Stability against breakup of a negative biexciton with hole mass 3 and electron masses 1.5, 1 and 1 in a plane

Five point charges move in a continuous plane, with H = Σ pᵢ²/2mᵢ + Σᵢ<ⱼ qᵢqⱼ/rᵢⱼ and ħ = 1. Particles 1 to 5 have charges +1, +1, −1, −1, −1 and masses 3, 3, 1.5, 1, 1. E is the bottom of the spectrum, at zero total momentum, with identical particles symmetric in space. Labels such as 13 name groups of particles. Is there a bound state, and by how much?

All bounds are rounded outwards (lower ones down, upper ones up). Percentages come from the printed numbers and, except the first trial function's, are rounded down.

By the HVZ theorem the continuum starts at the lowest breakup into two fragments. A trial energy proves binding only against lower bounds on those. A fragment with no attraction counts as 0, and a pair with attraction −g/r and ν = 1/mᵢ + 1/mⱼ has −2g²/ν. Triples are bounded below by a verified local energy (Barta) or by their pairs, and quadruples by a splitting into triples. Upper bounds come from Gaussians or from their own breakups. Rounded outwards:
13, 23: g = 1, ν = 1, energy −2
14, 15, 24, 25: g = 1, ν = 4/3, energy −1.5
123: [−2.2959, −2.2772], at least 13% below its pair 13
124, 125: [−1.7412, −1.7306], at least 15% below its pair 14
134, 135, 234, 235: [−2.0496, −2.0384], at least 1.9% below its pair 13
145, 245: [−1.6876, −1.6706], at least 11% below its pair 14
1234, 1235: [−4.5759, −3.8770]
1245: [−3.9745, −3.3418]
1345, 2345: [−2.5073, −2.0384]

The breakups, up to symmetry, are:
fragments | their charges | energy
1234 + 5 | 0, −1 | [−4.5759, −3.8770]
145 + 23 | −1, 0 | [−3.6876, −3.6706]
134 + 25 | −1, 0 | [−3.5496, −3.5384]
1245 + 3 | 0, −1 | [−3.9745, −3.3418]
123 + 45 | +1, −2 | [−2.2959, −2.2772]
1345 + 2 | −2, +1 | [−2.5073, −2.0384]
124 + 35 | +1, −2 | [−1.7412, −1.7306]
345 + 12 | −3, +2 | 0
The threshold is in [−4.5759, −3.8770].

A first trial function is exp(−Σ aᵢⱼrᵢⱼ²), with a₁₃ = a₂₃ = 0.68, a₁₄ = a₁₅ = a₂₄ = a₂₅ = 0.16 and the rest zero. Its kinetic energy is Σaν ≈ (2 × 0.68 × 1 + 4 × 0.16 × 4/3) ≈ 2.21. Each ⟨1/r⟩ is √(2π/Ω), where Ω is the pair's resistance in a network of conductances aᵢⱼ: Ω₁₂ = 2.000, Ω₁₃ = Ω₂₃ = 1.235, Ω₁₄ = Ω₁₅ = Ω₂₄ = Ω₂₅ = 3.625, Ω₃₄ = Ω₃₅ = 3.860, Ω₄₅ = 6.250. The potential energy is 1.772 − 2 × 2.256 − 4 × 1.317 + 2 × 1.276 + 1.003 ≈ −4.45. The total, about −2.24, is 51% short of −4.5759.

Sums of such Gaussians, symmetrized and with every aᵢⱼ locally optimized as a random search adds terms, under a growing cap on their widths, give in ball arithmetic the upper bounds U. Margins are relative, and rounded down.
Gaussians | U | margin below −4.5759 | below −3.8770 (no proof) | seconds
1 | −2.97 | −35.1% | −23.4% | 0.03
4 | −3.76 | −17.9% | −3.02% | 0.1
12 | −4.08 | −10.9% | 5.23% | 0.7
35 | −4.1748 | −8.77% | 7.68% | 2.1
100 | −4.1953 | −8.32% | 8.20% | 6.4
300 | −4.1985 | −8.25% | 8.29% | 34

The best U is 0.32 below the fragments' own upper bound, but two upper bounds prove nothing. Binding stays unproved until 1234 + 5 can be shown to lie above −4.1985. A separate splitting of H into triples gives E ≥ −6.380, so the binding energy is at most 2.51.

In the last trial state (⟨1/r⟩ is rounded so as to raise the energy, and ⟨r⟩ is uncertified):
pairs | qᵢqⱼ | ⟨1/r⟩ | ⟨r⟩ | ⟨r⟩ of the pair alone
12 | +1 | 1.6142 | 0.907 | –
13, 23 | −1 | 2.8577 | 0.746 | 0.500
14, 15, 24, 25 | −1 | 1.9748 | 1.07 | 0.667
34, 35 | +1 | 1.2781 | 1.26 | –
45 | +1 | 1.0478 | 1.52 | –